Ground state of a quantum graph with three independent loops and five Dirichlet ends

The wires are AB, AC, AD, BG, BI, CH, DE, EF, EG, FH, FI, CO, DO, GO, HO, IO of length 1. On each, the Hamiltonian is −d²/dx². At an end marked O, ψ = 0. At the vertices A to I, ψ is continuous and its outgoing slopes add up to zero. Bound the lowest level λ₁.

Bounds are rounded outwards (lower ones down, upper ones up), and the tabulated energies are rounded up. Gaps come from the printed bounds.

The total length is 16, and every point has two routes to O that share no wire, so rearrangement onto an interval gives λ₁ ≥ π²/256 ≥ 0.0385.

The torsion function w solves −w″ = 1. Its vertex values, named after the vertices, obey Σ(own − neighbour's)/ℓ = Σℓ/2, summed over a vertex's wires, of lengths ℓ:

6A − 2B − 2C − 2D = 3
−2A + 6B − 2G − 2I = 3
−2A + 6C − 2H = 3
−2A + 6D − 2E = 3
−2D + 6E − 2F − 2G = 3
−2E + 6F − 2H − 2I = 3
−2B − 2E + 6G = 3
−2C − 2F + 6H = 3
−2B − 2F + 6I = 3

So (A, B, C, D, E, F, G, H, I) = (318, 327, 228, 261, 327, 318, 264, 228, 261)/92.

wire | ℓ | w, with x from the first end | maximum | ∫w | ∫w²
AB | 1 | 159/46 + 55x/92 − x²/2 | 3.6352 at x = 55/92 | 3.589 | 12.881
AC | 1 | 159/46 − 11x/23 − x²/2 | 159/46 at A | 3.051 | 9.388
AD | 1 | 159/46 − 11x/92 − x²/2 | 159/46 at A | 3.230 | 10.467
BG | 1 | 327/92 − 17x/92 − x²/2 | 3.554 at B | 3.295 | 10.899
BI | 1 | 327/92 − 5x/23 − x²/2 | 3.554 at B | 3.279 | 10.796
CH | 1 | 57/23 + x/2 − x²/2 | 2.603 at x = 1/2 | 2.562 | 6.563
DE | 1 | 261/92 + 28x/23 − x²/2 | 3.554 at E | 3.279 | 10.796
EF | 1 | 327/92 + 37x/92 − x²/2 | 3.6352 at x = 37/92 | 3.589 | 12.881
EG | 1 | 327/92 − 17x/92 − x²/2 | 3.554 at E | 3.295 | 10.899
FH | 1 | 159/46 − 11x/23 − x²/2 | 159/46 at F | 3.051 | 9.388
FI | 1 | 159/46 − 11x/92 − x²/2 | 159/46 at F | 3.230 | 10.467
CO | 1 | 57/23 − 91x/46 − x²/2 | 57/23 at C | 1.322 | 2.262
DO | 1 | 261/92 − 215x/92 − x²/2 | 2.837 at D | 1.502 | 2.928
GO | 1 | 66/23 − 109x/46 − x²/2 | 66/23 at G | 1.518 | 2.992
HO | 1 | 57/23 − 91x/46 − x²/2 | 57/23 at H | 1.322 | 2.262
IO | 1 | 261/92 − 215x/92 − x²/2 | 2.837 at I | 1.502 | 2.928

For a positive function, the least value of −w″/w is a lower bound (Barta), so λ₁ ≥ 1/max w ≥ 0.2750. As a trial state, w gives λ₁ ≤ ∫w/∫w² ≈ 42.616/128.80, at most 0.3309.

Grounding one more vertex (ψ = 0 there) gives a lowest level of at most λ₂. The new torsion function peaks at 2.581 for A, 2.414 for B, 3.001 for C, 2.578 for D, 2.414 for E, 2.581 for F, 5/2 for G, 3.001 for H and 2.578 for I. With B grounded it has A = 63/38, C = 63/38, D = 69/38, E = 87/38, F = 87/38, G = 24/19, H = 69/38, I = 24/19 and peaks on EF, so Barta gives λ₂ ≥ 0.414.

The energy of w is 42.616/128.80 ≈ 0.33087, and its variance is 16/128.80 − 0.33087² ≈ 0.01475. Temple's bound is 0.33087 − 0.01475/(0.414 − 0.33087), so λ₁ ≥ 0.1534, no better than Barta's 0.2750. Each further step solves −v″ = w and replaces w by v. The table gives its energy and variance, and Temple's bound both with λ₂ ≥ 0.414 and with λ₂ ≥ 1.25, which an exact count of levels proves.

step | upper | variance | lower, with 0.414 | with 1.25 | smaller gap/upper | time so far
1 | 0.3309 | 0.01475 | 0.1534 | 0.3148 | 4.9% | <1 ms
2 | 0.3285316 | 8.264×10⁻⁵ | 0.327564 | 0.328441 | 0.028% | 2 ms
3 | 0.3284729 | 3.61×10⁻⁶ | 0.3284306 | 0.3284689 | 0.0012% | 4 ms
4 | 0.328469447 | 2.264×10⁻⁷ | 0.32846679 | 0.32846920 | 7.5×10⁻⁵% | 6 ms